Two-photon Rabi model: can a converged truncation be trusted?

A doublet (σz = ±1, σ₊ = σ₋† = |↑⟩⟨↓|) couples to an untruncated oscillator a. In units of a's quantum,
H = a†a + 4σz + 0.52(a² + a†²)(σ₊ + σ₋).
Among the states that H connects to |1,↓⟩ (one quantum), the lowest level seems to settle when a few are kept. Is that plateau the sector's ground energy?

Bounds are rounded outwards (lower ones down, upper ones up).

a²σ₊ annihilates |1,↓⟩, and a†²σ₊ and a†²σ₋ alternately generate |1,↓⟩, |3,↑⟩, |5,↓⟩, |7,↑⟩, |9,↓⟩, …. In this chain d(n) = ⟨n|H|n⟩ and β(n) = ⟨n−1|H|n⟩², counting sites from 0.
|4j+1,↓⟩: d(2j) = (4j+1) − 4 = 4j − 3, β(2j) = 0.2704(4j+1)(4j).
|4j+3,↑⟩: d(2j+1) = (4j+3) + 4 = 4j + 7, β(2j+1) = 0.2704(4j+3)(4j+2).
Thus d = −3, 7, 1, 11, 5, 15, 9, 19, … and β = 0, 1.6224, 5.408, 11.3568, 19.4688, 29.744, 42.1824, 56.784, ….

Cut after sites 1, 2, 3, 4, 6 and 8, the chain gives the upper bounds −3.15968, −3.18250, −3.18880, −3.19051, −3.19129 and −3.19140.

Further along, a flat wave of alternating sign has about this energy:
n | (d(n) + d(n+1))/2 | β(n+1) | β(n+2) | mean d minus both √β
2 | 6 | 11.3568 | 19.4688 | −1.78
4 | 10 | 29.744 | 42.1824 | −1.95
10 | 22 | 136.8224 | 162.24 | −2.43
20 | 42 | 488.3424 | 535.392 | −3.24
40 | 82 | 1840.3424 | 1930.656 | −4.84
100 | 202 | 11088.0224 | 11308.128 | −9.64
200 | 402 | 43806.4224 | 44242.848 | −17.6
400 | 802 | 174139.2224 | 175008.288 | −33.6

Far out, d grows as 4j and √β as 2.08j. Put the amplitudes 1, −1, … on the 40 sites from n = 2j, which have 39 links between them. The energy is (Σd − 2Σ√β)/40:
j | Σd | Σ√β ≥ | energy ≤
10 | 3200 | 1632.5 | −1.6
50 | 9600 | 4877.32 | −3.8
100 | 17600 | 8933.33 | −6.6
200 | 33600 | 17045.33 | −12.2
1000 | 161600 | 81941.33 | −57.0
Its leading term is (4 − 78·2.08/40)j ≈ −0.0560j, which tends to −∞. So H has no lower bound in this sector, and −3.19140 is not a ground-state energy.

Longer cuts give −3.19142 after site 42, −4.56 after site 70 and −9 after site 140.